Bounds on the spin states of a linear bridge between formally e_g¹ and e_g³ ions

The cluster has five orbitals and six electrons, with model parameters in eV:
- ion A: orbitals z² and x²−y² at ε = 1.8, with x²−y² raised by 0.3; U = 4, J = 0.6
- ligand L: orbital z at ε = 0; no interaction
- ion B: orbitals z² and x²−y² at ε = −5.5, with x²−y² raised by 0.3; U = 4, J = 0.6
Each atom has Σ εᵢnᵢ + U Σ nᵢ↑nᵢ↓, plus Kanamori's (U − 5J/2)nᵢnⱼ − 2J Sᵢ·Sⱼ + J(c†ᵢ↑c†ᵢ↓cⱼ↓cⱼ↑ + h.c.) for each pair of its orbitals. The hopping −t Σσ (c†ᵢσ cⱼσ + h.c.) has t = 1.2 for A(z²)–L(z) and B(z²)–L(z).

E(S) is this finite model's lowest energy with total spin S, measured from −5.4 eV, the rounded minimum without hopping. Which spin is lowest, and how much of the Hilbert space does a proof need?

Bounds are rounded outwards (lower ones down, upper ones up, after a tiny safety margin that can shift even round values). Unless stated otherwise, differences and percentages come from the printed numbers, and those marked ≤ are rounded up.

Write n(s) for an atom with n electrons and spin s. The atomic multiplets used below are
- A: 0(0) at 0; 1(1/2) at 1.8 and 2.1; 2(1) at 6.1; 2(0) at 7.229, 7.3 and 8.571; 3(1/2) at 14.7
- L: 0 for any filling
- B: 2(0) at −7.371 and −6.029; 3(1/2) at −6.9; 4(0) at −3.4

Sort the states of spin S into classes by the multiplet on each atom. If a state's parts have lengths xₖ, then ⟨H⟩ ≥ Σ fₖxₖ² − 2Σ τₖₗxₖxₗ, where fₖ is class k's atomic energy and τₖₗ, for l < k, is the norm of the hopping between two classes. So this comparison matrix's lowest eigenvalue bounds E(S) from below. H also conserves the parity of the electron count in each of {A(z²), L(z), B(z²)}, A(x²−y²) and B(x²−y²), so each parity sector can have its own matrix, and E(S) is at least the least of their bounds. Numerically a lowest state lies in (even, even, even) for S = 0 and (odd, odd, even) for S = 1. There the matrix has 19 classes for S = 0 and 11 classes for S = 1, of which the table lists the main ones.

class | A L B | f | τ to earlier rows, S = 0 | τ to earlier rows, S = 1 | x² at the bound, S = 0 | true weight
1 | 1(1/2) 2(0) 3(1/2) | 0.3 | – | no such state | 0.738 | 0.739
2 | 1(1/2) 2(0) 3(1/2) | 0.6 | no such state | – | – | –
3 | 0(0) 2(0) 4(0) | 2 | – | no such state | 0.066 | 0.066
4 | 1(1/2) 1(1/2) 4(0) | 3.8 | 1.20 to 1, 1.70 to 3 | no such state | 0.144 | 0.144
5 | 1(1/2) 1(1/2) 4(0) | 4.1 | no such state | 1.20 to 2 | – | –
6 | 2(1) 2(0) 2(0) | 4.129 | no such state | – | – | –
7 | 2(1) 1(1/2) 3(1/2) | 4.6 | no such state | 1.47 to 2, 0.892 to 6 | – | –
8 | 2(1) 2(0) 2(0) | 5.471 | no such state | 1.44 to 7 | – | –
9 | 2(0) 1(1/2) 3(1/2) | 5.729 | 1.02 to 1 | no such state | 0.032 | 0.032
10 | 2(0) 1(1/2) 3(1/2) | 5.8 | no such state | 0.849 to 2 | – | –
11 | 2(0) 1(1/2) 3(1/2) | 7.071 | 0.631 to 1 | no such state | 0.008 | 0.007
12 | 2(1) 0(0) 4(0) | 8.1 | no such state | 1.20 to 5, 1.70 to 7 | – | –
13 | 2(0) 0(0) 4(0) | 9.229 | 1.44 to 4, 1.70 to 9 | no such state | 0.007 | 0.008
14 | 3(1/2) 0(0) 3(1/2) | 13.2 | no such state | 1.47 to 7, 0.849 to 10 | – | –
the rest | … | … | … | … | 0.005 | 0.004

With their entries unrounded, the whole matrices' lowest eigenvalues are at least −0.5059 and −0.4457. Next, keep all states below a cut in f. Alone they give an upper bound. Keeping their coupling to the rest, whose own block is replaced by floors from its comparison matrix, gives a lower bound. For S = 0 the cuts keep 4, 5, 18, 27 and 44 of 50 states. The last row is a verified diagonalization, and the others took 0.2 s in all.

method | E(0) | E(1)
classes by charge alone | ≥ −1.147 | ≥ −1.065
classes by multiplet | ≥ −0.506 | ≥ −0.446
classes by multiplet and parity | ≥ −0.506 | ≥ −0.446
cut at 1 eV | [−0.506, 0.001] | [−0.446, 0.001]
cut at 3 eV | [−0.506, 0.001] | [−0.446, 0.001]
cut at 6 eV | [−0.506, −0.363] | [−0.409, −0.339]
cut at 10 eV | [−0.504, −0.482] | [−0.381, −0.350]
cut at 16 eV | [−0.503, −0.502] | [−0.375, −0.374]
all states | [−0.5026, −0.5025] | [−0.3746, −0.3745]

For S = 0 the multiplet bound in the sector shown misses the last row's upper end by 0.0034 eV, or 0.68% of |E(0)|, which measures the gain from hopping. Making the true state's couplings between classes all negative accounts for 100% of the unrounded slack; that part is interference around loops of classes. The ground state is a singlet, as the same diagonalization puts the spins not shown at or above 2.17 eV, and the triplet is 127.9 to 128.1 meV higher. Given its upper bound, the rows down to classes by multiplet already exclude the other spin shown.

With every hopping scaled, the bound by multiplet and parity and a numerical eigenvector give these brackets.

factor | E(0) | E(1) | width/|E(0)|
0.25 | [−0.01569, −0.01567] | [−0.01570, −0.01568] | ≤0.13%
0.5 | [−0.06292, −0.06269] | [−0.06312, −0.06288] | 0.37%
1.5 | [−1.574, −1.559] | [−1.614, −1.398] | 0.96%
2 | [−2.897, −2.861] | [−3.031, −2.633] | 1.3%